Two-electron density-matrix bounds for triplet PdO at 3.1 Å, (12e, 8o)

The bond is stretched from 1.81 to 3.1 Å. H is the Coulomb Hamiltonian of 12 electrons in the 8 natural orbitals of a ³B₁ CASSCF/def2-TZVP (core potential on Pd) solution, with 7 inner orbitals (4 a₁, 1 b₁, 2 b₂) kept full. This finite model is defined by its integrals in double precision, and its lower bounds say nothing about the continuum.

Orbitals (C2v labels; main atomic weights):
1 (b₁): Pd 4dπ
2 (b₂): π*; O 2p 56%, Pd 4d 44%
3 (a₁): O 2sσ
4 (a₂): Pd 4dδ
5 (a₁): σ; O 2p 61%, Pd 5s 34%
6 (b₁): O 2pπ
7 (a₁): Pd 4dσ
8 (a₁): σ*; Pd 5s 57%, O 2p 38%

The determinant Φ with occupations |22222110⟩ and unpaired spins up lies at −201.7148 hartree. E is H's lowest triplet eigenvalue, in millihartree (mEh) from there, and −E will be called the correlation energy. How closely does each positivity condition bound E, and what does it forbid?

Energy bounds are rounded outwards (lower ones down, upper ones up). The gaps and percentages that follow come from the printed numbers, and are rounded down where marked ≥.

⟨H⟩ is linear in the one- and two-electron density matrices (the moments), so its minimum under conditions that every state obeys is a lower bound, here certified in interval arithmetic. The minimizing moments are called the optimum. With annihilators a, occupations n = a†a and their total N, ⟨B†B⟩ ≥ 0 for any linear combination B of monomials aa (D), a†a† (Q) or a†a (G). For aaa (T1) or a†aa (T2), the three-electron terms cancel in ⟨B†B + BB†⟩ ≥ 0. With S_z = S = 1, the sum rules are ⟨X(N↑ − 7)⟩ = ⟨X(N↓ − 5)⟩ = ⟨XS₊⟩ = 0 for X = 1 or a†a. They fix 21 ↑↑, 35 ↑↓ and 10 ↓↓ electron pairs, and 0, 3 and 3 hole pairs. The 840 distinct moments fill blocks of these sizes.
operators | A₁ | A₂ | B₁ | B₂
D, Q, ΔS_z = 0 | 22 | 12 | 18 | 12
D, Q, ΔS_z = ±1 | 7 | 6 | 9 | 6
G, ΔS_z = 0 | 44 | 24 | 36 | 24
G, ΔS_z = ±1 | 22 | 12 | 18 | 12
T1, ΔS_z = ±1/2 | 58 | 52 | 62 | 52
T1, ΔS_z = ±3/2 | 10 | 15 | 16 | 15
T2, ΔS_z = ±1/2 | 206 | 164 | 202 | 164
T2, ΔS_z = ±3/2 | 58 | 52 | 62 | 52

H couples Φ by V = 92 mEh to a function with occupations |22221111⟩ that lies Δ = 262 above it, so those two alone reach about Δ/2 − √(V² + Δ²/4) = −29. Full CI (99 ³B₁ functions) gives a state Ψ with the leading weights |22222110⟩ 0.5436, |22221111⟩ 0.2620, |22220112⟩ 0.1866, |22221102⟩ 0.0048, |22220121⟩ 0.0016, |22221120⟩ 0.0010 and occupations 2.000, 2.000, 2.000, 2.000, 1.356, 1.000, 0.998, 0.647. With such a weight, Φ may lie well above the Hartree–Fock determinant, which would make relative gaps look smaller. Ψ proves E ≤ −125.8363 and is numerically exact, so a lower bound's gap to that is its own slack. Among cheaper upper bounds, CISD (44 functions) gives −125.810 and CISDT (87 functions) gives −125.8361, with excitations counted by orbital occupations.

In the ladder, Pauli caps each spin orbital at one electron. An eigenvalue is the least value of a condition's mean square over B with coefficients of norm 1, and the last column has those below −10⁻⁵ of the next two conditions, at each optimum.
conditions | E ≥ | gap | gap over −E | seconds | eigenvalues
D | −17117 | 16991.1637 | 13503% | 0.2 | Q −5.0, G −31
D+Pauli | −13256 | 13130.1637 | 10434% | 0.3 | Q −1.0, G −9.4
DQ | −640 | 514.1637 | 409% | 0.3 | G −0.82, T1 −0.50
DG | −193.0 | 67.1637 | 53% | 0.4 | Q −0.31, T1 −0.29
DQG | −127.681 | 1.8447 | 1.5% | 0.5 | T1 −0.028, T2 −0.024
DQG+T1 | −125.9531 | 0.1168 | 0.093% | 1.0 | T2 −0.0016
DQG+T2 | −125.8440 | 0.0077 | 0.0061% | 7.5 | T1 −0.00018
DQG+T1+T2 | −125.8371 | 0.0008 | 0.00064% | 8.6 | –

D alone lets orbital 3 [O 2sσ] hold 5.88 electrons, and Pauli closes 23% of the D gap.

The D+Pauli optimum violates Q, for example on orbitals 1 [Pd 4dπ] and 4 [Pd 4dδ]. For B = a†₁↑a†₄↑, B†B = (1−n₁↑)(1−n₄↑) = 1 − n₁↑ − n₄↑ + n₁↑n₄↑ has the rounded mean 0.000 in Ψ, but −1.000 in that optimum. In all, Q closes 96% of the D+Pauli gap. Imposing this inequality alone gives E ≥ −12686, or 4.5% of the gain from Q. All of Q on these 2 orbitals gives E ≥ −11108, or 17% of that gain.

The DQ optimum violates G, for example on orbitals 2 [π*], 5 [σ] and 8 [σ*]. Take B₁ = a†₅↓a₂↓ and B₂ = a†₈↓a₂↓.
rounded mean of | Ψ | DQ
B₁†B₁ = n₂↓(1−n₅↓) = n₂↓ − n₂↓n₅↓ | 0.453 | 0.074
B₂†B₂ = n₂↓(1−n₈↓) = n₂↓ − n₂↓n₈↓ | 0.806 | −0.059
B₁†B₂ = −n₂↓a†₈↓a₅↓ | 0.062 | 0.487
The last column's −0.059 for B₂ is already impossible, and the cross term makes it worse. For B = B₁ − B₂, ⟨B†B⟩ = 0.074 − 0.059 − 2×0.487 = −0.959, against 1.135 in Ψ. In all, G closes 99.6% of the DQ gap. Imposing this 2×2 block alone gives E ≥ −597, or 8.4% of the gain from G. All of G on these 3 orbitals gives E ≥ −564, or 15% of that gain.

The DG optimum violates Q, for example on orbital 4 [Pd 4dδ]. For B = a†₄↑a†₄↓, B†B = (1−n₄↑)(1−n₄↓) = 1 − n₄↑ − n₄↓ + n₄↑n₄↓ has the rounded mean 0.000 in Ψ, but −0.118 in that optimum. In all, Q closes 97% of the DG gap. Imposing this inequality alone gives E ≥ −189.3, or 5.7% of the gain from Q.

The DQG optimum violates T1, for example on orbitals 5 [σ] and 6 [O 2pπ]. For B = a₆↓a₆↑a₅↓ (braces are anticommutators), {B†, B} = n₅↓n₆↑n₆↓ + (1−n₅↓)(1−n₆↑)(1−n₆↓) = 1 − n₅↓ − n₆↑ − n₆↓ + n₅↓n₆↑ + n₅↓n₆↓ + n₆↑n₆↓ has the rounded mean 0.000 in Ψ, but −0.009 in that optimum. In all, T1 closes 94% of the DQG gap. Imposing this inequality alone gives E ≥ −127.421, or 15% of the gain from T1. All of T1 on these 2 orbitals gives E ≥ −127.421, or 15% of that gain.

The DQG optimum violates T2, for example on orbitals 4 [Pd 4dδ], 5 [σ] and 8 [σ*]. Take B₁ = a†₄↓a₈↓a₈↑, B₂ = a†₄↓a₅↓a₅↑ and B₃ = a†₄↓a₈↑a₅↓.
rounded mean of | Ψ | DQG
{B₁†, B₁} = (1−n₄↓)n₈↑n₈↓ + n₄↓(1−n₈↑)(1−n₈↓) = n₄↓ − n₄↓n₈↑ − n₄↓n₈↓ + n₈↑n₈↓ | 0.545 | 0.572
{B₂†, B₂} = (1−n₄↓)n₅↑n₅↓ + n₄↓(1−n₅↑)(1−n₅↓) | 0.188 | 0.162
{B₃†, B₃} = (1−n₄↓)n₅↓n₈↑ + n₄↓(1−n₅↓)(1−n₈↑) | 0.004 | 0.009
{B₁†, B₂} = [(1−n₄↓) + n₄↓]a†₈↑a†₈↓a₅↓a₅↑ = a†₈↑a†₈↓a₅↓a₅↑ | −0.318 | −0.309
{B₁†, B₃} = −[(1−n₄↓)n₈↑ − n₄↓(1−n₈↑)]a†₈↓a₅↓ = (n₄↓ − n₈↑)a†₈↓a₅↓ | −0.039 | −0.008
{B₂†, B₃} = −[(1−n₄↓)n₅↓ − n₄↓(1−n₅↓)]a†₅↑a₈↑ = (n₄↓ − n₅↓)a†₅↑a₈↑ | 0.022 | 0.022
For B = B₁ + 2B₂ − 2B₃, the last column gives ⟨B†B + BB†⟩ = 0.572 + 4×0.162 + 4×0.009 − 4×0.309 + 4×0.008 − 8×0.022 = −0.124, against 0.021 in Ψ. In all, T2 closes 99.6% of the DQG gap. Imposing this 3×3 block alone gives E ≥ −127.648, or 1.8% of the gain from T2. All of T2 on these 3 orbitals gives E ≥ −127.511, or 9.3% of that gain.

The DQG+T1 optimum violates T2, for example on orbitals 1 [Pd 4dπ] and 6 [O 2pπ]. For B = a†₁↓a₆↓a₆↑, {B†, B} = (1−n₁↓)n₆↑n₆↓ + n₁↓(1−n₆↑)(1−n₆↓) = n₁↓ − n₁↓n₆↑ − n₁↓n₆↓ + n₆↑n₆↓ has the rounded mean 0.0000 in Ψ, but −0.0013 in that optimum. In all, T2 closes 99.3% of the DQG+T1 gap. Imposing this inequality alone gives E ≥ −125.9509, or 1.9% of the gain from T2. All of T2 on these 2 orbitals gives E ≥ −125.9509, or 1.9% of that gain.

The optima's moments, here and above, are uncertified. In this selection, n with no arrow counts both spins, and S is an orbital's spin.
rounded mean of | Ψ | DQG+T1+T2 | DQG+T1 | DQG | DQ
n₁ | 2.000 | 2.000 | 1.996 | 1.993 | 1.947
n₂ | 2.000 | 2.000 | 2.000 | 2.000 | 1.500
n₃ | 2.000 | 2.000 | 2.000 | 2.000 | 1.999
n₄ | 2.000 | 2.000 | 1.993 | 1.941 | 1.522
n₅ | 1.356 | 1.356 | 1.358 | 1.367 | 1.281
n₆ | 1.000 | 1.000 | 1.002 | 1.023 | 1.305
n₇ | 0.998 | 0.998 | 1.004 | 1.027 | 1.215
n₈ | 0.647 | 0.647 | 0.646 | 0.649 | 1.231
a†₈↑a†₈↓a₅↓a₅↑ | −0.318 | −0.318 | −0.318 | −0.309 | −0.127
a†₈↑a†₈↓a₃↓a₃↑ | −0.005 | −0.005 | −0.007 | −0.006 | 0.000
a†₈↑a†₈↓a₂↓a₂↑ | −0.004 | −0.004 | −0.005 | −0.005 | −0.002
S₅·S₈ | 0.065 | 0.065 | 0.065 | 0.057 | 0.012
S₆·S₈ | −0.040 | −0.040 | −0.041 | −0.026 | −0.067

So −125.8371 ≤ E ≤ −125.8363. CISD provably holds at least 125.810/127.681 ≥ 98.5% of the correlation energy by DQG, and 125.810/125.8371 ≥ 99.9% by DQG+T1+T2.